Contact forces on a line: energy bounds for AAAABB with masses 1 : 2

Particles on a continuous line, at zero total momentum, have H = Σpᵢ²/2mᵢ − Σgᵢⱼ δ(xᵢ − xⱼ), with ħ = 1, masses m_A = 1 and m_B = 2, and couplings g_AA = 2, g_AB = 3 and g_BB = 1. Like particles are bosons. Bound the bottom E of the spectrum of AAAABB, and test its stability.

Bounds given as decimals are rounded outwards (lower ones down, upper ones up), and decimal values of ε down. Percentages come from the printed numbers.

Pairs. If the kinetic energy is shared out as Σaᵢⱼpᵢⱼ², with pᵢⱼ conjugate to xᵢ − xⱼ, each attractive pair contributes at least −g²/4a. With μ the reduced mass, the naive a = 1/(10μ) drops the pairs' overall motion, and Hall and Post's a = (mᵢ + mⱼ)/(2μΣm) does not. Their optimized version also mixes spectators' momenta into each pᵢⱼ (particles are numbered alphabetically). Percentages are gaps to the best upper bound, relative to its size.
The attractive pairs AA, AB and BB get a = (1/5, 3/20, 1/10) and E ≥ 6 × (−5) + 8 × (−15) − 5/2 = −305/2 (128%), or a = (1/4, 9/32, 1/4) and E ≥ 6 × (−4) + 8 × (−8) − 1 = −89 (33%). With p₁₂ = (p₁ − p₂)/2, p₁₅ = (p₁ − p₅)/2 − (1/7)(p₂ + p₃ + p₄) − (2/21)p₆ and p₅₆ = (p₅ − p₆)/2, the shares can be a = (0.24047, 0.31399, 0.088465), rounded down, and E ≥ −85.11 (27%).

Orderings. Cut space into the orderings of the particles, and split each contact's g into shares y and y′ for the two orderings that meet there. In one ordering, give the particles numbers u that step up by y from left to right. Completing the squares |∂ᵢΨ + 2mᵢuᵢΨ|², with Σmu shifted to 0, absorbs those shares and leaves the energy ε = −2[Σmu² − (Σmu)²/Σm], so E ≥ min ε. One choice is y = g/2. Another is Barta's, 2mᵢuᵢ = −∂ᵢ ln ψ for ψ = exp(−Σκᵢⱼ|xᵢ − xⱼ|) with κ = μg, and then ε is ψ's local energy. Mirror images are counted together.
Here κ = 1 (AA), 2 (AB) and 1 (BB).
ordering | ε for y = g/2 | 2mu from ψ | its ε
AAAABB | −211/4 | −7, −5, −3, −1, 7, 9 | −149/2
AAABAB | −82 | −7, −5, −3, 3, 3, 9 | −137/2
AAABBA | −727/16 | −7, −5, −3, 3, 5, 7 | −149/2
AABAAB | −82 | −7, −5, −1, 1, 3, 9 | −125/2
AABABA | −82 | −7, −5, −1, 1, 5, 7 | −137/2
AABBAA | −43 | −7, −5, −1, 1, 5, 7 | −149/2
ABAAAB | −82 | −7, −5, −1, 1, 3, 9 | −113/2
ABAABA | −82 | −7, −5, −1, 1, 5, 7 | −125/2
BAAAAB | −82 | −9, −3, −1, 1, 3, 9 | −101/2
Halving is limited by AAABAB, where u = (0, 1, 2, 7/2, 5, 13/2) and E ≥ −2[139 − 28²/8] = −82 (22%). Barta's choice is limited by AAAABB, and gives E ≥ −149/2 (11%).

Best shares. Maximizing min ε, with y + y′ ≥ g at each contact, is a convex problem, whose solution is rounded here. The last column compares its multipliers with the orderings' probabilities in the best one-term trial state, each rounded so that they add up to 1.
ordering | y | ε | probability
AAAABB | 1, 1, 1, 2.012, 0.5 | −67.12 | 0.097 / 0.082
AAABAB | 1, 1, 1.918, 0.988, 0.89 | −67.13 | 0.117 / 0.110
AAABBA | 1, 1, 2.062, 0.5, 2.11 | −67.11 | 0.169 / 0.155
AABAAB | 1, 1.862, 1.082, 1, 1.005 | −67.13 | 0.121 / 0.126
AABABA | 1, 1.968, 0.938, 0.908, 1.995 | −67.14 | 0.179 / 0.178
AABBAA | 1, 2.092, 0.5, 2.092, 1 | −67.12 | 0.097 / 0.089
ABAAAB | 1.828, 1.138, 1, 1, 1.092 | −67.14 | 0.106 / 0.126
ABAABA | 1.908, 1.032, 1, 1.032, 1.908 | −67.12 | 0.080 / 0.089
BAAAAB | 1.172, 1, 1, 1, 1.172 | −67.12 | 0.034 / 0.045
So E ≥ −67.14, and with six decimals in y, E ≥ −67.13 (0.21%, 0.1 s).

Upper bounds. The state exp(−Σ c × gap between neighbours) is continuous if each rate c depends only on the two groups that the gap separates, and an ordering then has weight Π1/c, as does its mirror image.
Barta's ψ has c = 7 (A|AAABB), 9 (B|AAAAB), 12 (AA|AABB), 12 (AB|AAAB), 16 (BB|AAAA), 15 (AAA|ABB) and 13 (AAB|AAB), and the weighted mean of its ε gives E ≤ −66.60. Rates (6.8, 9.6, 12, 12, 16, 15, 13) give −66.65, and a sum of six such terms gives −66.99 (9.6 s).

Result. The same method bounds the fragments, whose energies are the break-up thresholds. For the whole cluster, −67.13 ≤ E ≤ −66.99. The thresholds obey E(AAABB) ≥ −40.82, E(AAAAB) ≥ −34.00, E(AABB) + E(AA) ≥ −22.57 and E(AAAB) + E(AB) ≥ −22.00, and the rest are no lower than the last, so AAAABB is stable by at least 26.